Order of two Bloch levels at k = (1/2, 0, 0) in a monoclinic lattice with space group P2

A particle in the infinite continuum has H = −∇² + V, with

V = −0.1 C₁ − 0.1 C₂ − 0.1 C₃ − 0.05 C₄
C₁ = cos y
C₂ = sin y
C₃ = cos x cos y
C₄ = cos y cos z

The coordinates are the phases bᵢ·r of the cell's reciprocal basis, so ∇² = ∂x² + 0.5∂x∂z + 0.75∂y² + 2∂z², with energies in units of ħ²b₁²/2m. Reciprocal vectors G = (h, j, l) have integer entries, and |G|² = h² + 0.5hl + 0.75j² + 2l².

At Bloch vector k = (1/2, 0, 0), sector A is odd under (x, y, z) → (−x, y, −z). Sector B is even under (−x, y, −z). Bound their lowest levels, E_A and E_B, and Δ = E_B − E_A.

Bounds and percentage ranges are rounded outwards (lower limits down, upper ones up). Percentages, and bounds on Δ for this V, come from the printed numbers.

Term by term V ≥ −(0.1×1 + 0.1×1 + 0.1×1 + 0.05×1) = −0.35, and subdividing the cell proves V ≥ v = −0.27.

Sector A has symmetrized waves of kinetic energy 0.25, 1, 1, …, of which eleven are needed.

function | kinetic energy t | mean square
f₁ = sin(x/2) | 0.25 | 1/2
f₂ = sin(x/2) sin y | 1 | 1/4
f₃ = sin(x/2) cos y | 1 | 1/4
f₄ = sin(x/2 − z) cos y | 2.75 | 1/4
f₅ = sin(3x/2) cos y | 3 | 1/4
f₆ = sin(x/2) sin 2y | 3.25 | 1/4
f₇ = sin(x/2) cos 2y | 3.25 | 1/4
f₈ = sin(x/2 + z) cos y | 3.25 | 1/4
f₉ = sin(x/2 − z) sin 2y | 5 | 1/4
f₁₀ = sin(3x/2) sin 2y | 5.25 | 1/4
f₁₁ = sin(x/2 + z) sin 2y | 5.5 | 1/4

C₁f₁ = f₃
C₂f₁ = f₂
C₃f₁ = −(1/2) f₃ + (1/2) f₅
C₄f₁ = (1/2) f₄ + (1/2) f₈
Vf₁ = −0.1 f₂ − 0.05 f₃ − 0.025 f₄ − 0.05 f₅ − 0.025 f₈
C₁f₂ = (1/2) f₆
C₂f₂ = (1/2) f₁ − (1/2) f₇
C₃f₂ = −(1/4) f₆ + (1/4) f₁₀
C₄f₂ = (1/4) f₉ + (1/4) f₁₁
Vf₂ = −0.05 f₁ − 0.025 f₆ + 0.05 f₇ − 0.0125 f₉ − 0.025 f₁₀ − 0.0125 f₁₁

So f₁ has energy θ = 0.25, and squared couplings (after normalization) w₂ = 0.1²/2 = 0.005, w₃ = 0.05²/2 = 0.00125, w₄ = 0.025²/2 = 0.0003125, w₅ = 0.05²/2 = 0.00125 and w₈ = 0.025²/2 = 0.0003125. Orthogonal to f₁ and f₂, H ≥ t + v ≥ 1 − 0.27 = 0.73. So E = 0.24 is a lower bound if the Schur complement of H − E on f₁ and f₂ is nonnegative. Each other function lowers that by at most the product of its couplings over t + v − E, which leaves 1/2 × [[a, b], [b, c]], with
a = 0.01 − 0.00125/0.49 − 0.0003125/2.24 − 0.00125/2.49 − 0.0003125/2.74 ≥ 0.00669
c = 0.38 − 0.0015625/2.74 − (1/12800)/4.49 − 0.0003125/4.74 − (1/12800)/4.99 ≥ 0.37933
b = −0.05
As a > 0 and ac ≥ b², E_A ≥ 0.24. From above, f₁ + u f₂ has energy (0.25 − 0.1 u + 0.5 u²)/(1 + 0.5 u²), and u = 0.13 gives E_A ≤ 0.2434.

Sector B starts at t = 0.25, 1, 1, …, of which 14 are needed.

function | t | mean square
g₁ = cos(x/2) | 0.25 | 1/2
g₂ = cos(x/2) cos y | 1 | 1/4
g₃ = cos(x/2) sin y | 1 | 1/4
g₄ = cos(x/2 − z) | 2 | 1/2
g₅ = cos(3x/2) | 2.25 | 1/2
g₆ = cos(x/2 + z) | 2.5 | 1/2
g₇ = cos(x/2 − z) cos y | 2.75 | 1/4
g₈ = cos(3x/2) cos y | 3 | 1/4
g₉ = cos(x/2) cos 2y | 3.25 | 1/4
g₁₀ = cos(x/2) sin 2y | 3.25 | 1/4
g₁₁ = cos(x/2 + z) cos y | 3.25 | 1/4
g₁₂ = cos(x/2 − z) cos 2y | 5 | 1/4
g₁₃ = cos(3x/2) cos 2y | 5.25 | 1/4
g₁₄ = cos(x/2 + z) cos 2y | 5.5 | 1/4

C₁g₁ = g₂
C₂g₁ = g₃
C₃g₁ = (1/2) g₂ + (1/2) g₈
C₄g₁ = (1/2) g₇ + (1/2) g₁₁
Vg₁ = −0.15 g₂ − 0.1 g₃ − 0.025 g₇ − 0.05 g₈ − 0.025 g₁₁
C₁g₂ = (1/2) g₁ + (1/2) g₉
C₂g₂ = (1/2) g₁₀
C₃g₂ = (1/4) g₁ + (1/4) g₅ + (1/4) g₉ + (1/4) g₁₃
C₄g₂ = (1/4) g₄ + (1/4) g₆ + (1/4) g₁₂ + (1/4) g₁₄
Vg₂ = −0.075 g₁ − 0.0125 g₄ − 0.025 g₅ − 0.0125 g₆ − 0.075 g₉ − 0.05 g₁₀ − 0.0125 g₁₂ − 0.025 g₁₃ − 0.0125 g₁₄

Here θ = 0.25, and w₂ = 0.15²/2 = 0.01125, w₃ = 0.1²/2 = 0.005, w₇ = 0.025²/2 = 0.0003125, w₈ = 0.05²/2 = 0.00125 and w₁₁ = 0.025²/2 = 0.0003125. Keeping g₁ and g₂, with E = 0.2247 below 1 − 0.27:
a = 0.0253 − 0.005/0.5053 − 0.0003125/2.2553 − 0.00125/2.5053 − 0.0003125/2.7553 ≥ 0.01465
c = 0.38765 − (1/6400)/1.5053 − 0.000625/1.7553 − (1/6400)/2.0053 − 0.0040625/2.7553 − (1/12800)/4.5053 − 0.0003125/4.7553 − (1/12800)/5.0053 ≥ 0.38553
b = −0.075
As a > 0 and ac ≥ b², E_B ≥ 0.2247. From above, g₁ + u g₂ has energy (0.25 − 0.15 u + 0.5 u²)/(1 + 0.5 u²), and u = 0.2 gives E_B ≤ 0.2353.

So far −0.0187 ≤ Δ ≤ −0.0047, which already puts B lower. Now let P project on a sector's n functions of least kinetic energy, listed above or not. Ritz's upper bound ignores the rest. Schur's lower bound keeps the couplings to them, but lowers V to −0.27 among them. Aronszajn's lowers W = V + 0.27 ≥ 0 to WP(PWP)⁻¹PW, and also bounds the second level, which Temple's inequality needs.

sector | n | Ritz (upper) | Schur | Aronszajn | Temple | (upper − best lower)/splitting | time
A | 1 | 0.250 | 0.236 | 0.237 | 0.233 | 101% | 5 ms
A | 3 | 0.24176 | 0.24099 | 0.24099 | 0.23923 | 6.0% | 5 ms
A | 8 | 0.24164 | 0.24100 | 0.24101 | 0.23952 | 4.9% | 5 ms
A | 20 | 0.2410679 | 0.2410647 | 0.2410647 | 0.2410478 | 0.025% | 7 ms
A | 45 | 0.24106493 | 0.24106490 | 0.24106490 | 0.24106475 | 0.00023% | 11 ms
B | 1 | 0.250 | 0.217 | 0.220 | 0.212 | 232% | 5 ms
B | 3 | 0.22893 | 0.22808 | 0.22809 | 0.22618 | 6.5% | 4 ms
B | 8 | 0.22879 | 0.22809 | 0.22810 | 0.22645 | 5.3% | 6 ms
B | 20 | 0.2281645 | 0.2281577 | 0.2281577 | 0.2281223 | 0.053% | 6 ms
B | 45 | 0.22815811 | 0.22815809 | 0.22815809 | 0.22815789 | 0.00015% | 12 ms

Hence −0.01290684 ≤ Δ ≤ −0.01290679, and B is lower. Among all the levels at this k (uncertified), E_A is band 2 and E_B is band 1.

First-order perturbation theory gives Δ = 0, missing the splitting. Second order gives 0.25 − 0.00625/0.75 − 0.0003125/2.5 − 0.00125/2.75 − 0.0003125/3 ≈ 0.24098295 for A, which is provably too low, by 0.63% to 0.64% of |Δ|. For B it gives 0.25 − 0.01625/0.75 − 0.0003125/2.5 − 0.00125/2.75 − 0.0003125/3 ≈ 0.22764962, which is provably too low, by about 3.9% of |Δ|.

By Hellmann–Feynman, ⟨C⟩ is a level's slope in that term's amplitude. Every term has mean 0 in f₁ and g₁. The means in the converged states are uncertified, and the last column is proved.

term | mean in state A | in state B | Δ without the term
C₁ | 0.07 | 0.19 | [−0.000001, 0.000001]
C₂ | 0.13 | 0.13 | [−0.0131, −0.0130]
C₃ | −0.02 | 0.10 | [−0.000001, 0.000001]
C₄ | 0.01 | 0.01 | [−0.0130, −0.0129]